Rydberg blockade on a 21-site patch of the maple-leaf lattice, at detuning Δ = 0

21 atoms sit on a triangular grid of spacing 1 (dots are empty):
 .   .   1   2   3   .
   4   5   6   7   .   .
 8   9   .  10  11  12
  13  14  15  16  17  18
 .  19  20  21   .   .
A radius of 1.9 blockades 70 pairs. No such pair may be doubly excited. In units of half the Rabi frequency, H = −Σ σˣᵢ − Δk on the allowed configurations, where k counts excited atoms and Δ = 0. Bound the lowest energy E₀.

Bounds, including those on Hψ/ψ, ⟨k⟩ and the cliques' levels, are rounded outwards (lower ones down, upper ones up). Widths come from the printed bounds.

Keeping the blockade only inside the cliques {1}, {2,3,6,7}, {4,5,8,9}, {10,15,16,21}, {11,12,17,18}, {13,14,19,20} enlarges the space, which can only lower the energy. Each clique is then a superatom whose drive grows as √size, with lowest level −√4 = −2 and −√1 = −1, so E₀ ≥ −5×2 − 1 = −11.

Off-diagonal elements are ≤ 0, so E₀ ≥ min Hψ/ψ for any ψ > 0 (Barta). The N(k) configurations with k excitations leave at most F(k) atoms free to be excited. Take ψ = 0.53ᵏ. Then Hψ/ψ (last column) is lowest for an excited set that leaves the most free:
k | N | such a set | its free atoms | F | −k/0.53 − 0.53F ≥
0 | 1 | {} | {1…21} | 21 | −11.13
1 | 21 | {18} | {1…10,13,14,15,16,19,20,21} | 17 | −10.9
2 | 140 | {1,3} | {8,9,10,12…21} | 13 | −10.67
3 | 357 | {1,3,18} | {8,9,10,13,14,15,16,19,20,21} | 10 | −10.97
4 | 339 | {1,3,8,18} | {10,15,16,19,20,21} | 6 | −10.73
5 | 101 | {1,3,8,18,19} | {10,16,21} | 3 | −11.03
6 | 9 | {1,3,8,10,12,19} | {} | 0 | −11.33
So this ψ gives E₀ ≥ −11.33. From above, ψ = 0.45ᵏ weights the rows by N×0.2025ᵏ ≈ 1, 4.25, 5.74, 2.96, 0.570, 0.0344, 0.000621. The unrounded weights give ⟨k⟩ ≥ 1.859, so E₀ ≤ −(2/0.45)⟨k⟩ ≤ −8.26.

Now let ψ be any function of k. Barta gives E₀ ≥ −10.84 if every ratio r(k) = ψ(k+1)/ψ(k) has F(k)r(k) ≤ 10.84 − k/r(k−1). Rounding each down:
  r(0) = 10.84/21 → 0.5161
  r(1) = (10.84 − 1/0.5161)/17 → 0.5236
  r(2) = (10.84 − 2/0.5236)/13 → 0.54
  r(3) = (10.84 − 3/0.54)/10 → 0.5284
  r(4) = (10.84 − 4/0.5284)/6 → 0.5449
  r(5) = (10.84 − 5/0.5449)/3 → 0.5546
and finally 10.84 − 6/0.5546 ≈ 0.021 ≥ 0. This is a tridiagonal eigenproblem with squared off-diagonals (k+1)F(k) = 21, 34, 39, 40, 30, 18. Rayleigh's upper bound replaces F(k) by its mean (k+1)N(k+1)/N(k), giving 21, 2²×140/21 ≈ 26.7, 3²×357/140 ≈ 23.0, 4²×339/357 ≈ 15.2, 5²×101/339 ≈ 7.45, 6²×9/101 ≈ 3.21.

Barta's and Rayleigh's bounds, each optimized separately, with parameters counted after symmetry and widths relative to the 8.5558 that driving provably gains:
  ψ(k), from the two tridiagonal eigenvalues (6 parameters): [−10.8393, −8.3008], 30%
  a factor per excited atom (21 parameters, 0.1 s): [−10.5884, −8.5074], 24%
  × a function of k (26 parameters, 0.1 s): [−9.6019, −8.5212], 13%
  × a factor per free atom (46 parameters, 0.5 s): [−8.7635, −8.5527], 2.5%
  eigenvector (all 968 configurations): [−8.5559, −8.5558]

Elsewhere ψ(k) gives [−4.36, −3.92] at Δ = −4, [−18.19, −14.04] at Δ = 2 and [−120.90, −120.16] at Δ = 20. For large Δ the ends approach −6Δ − 18/Δ and −6Δ − 3.21/Δ.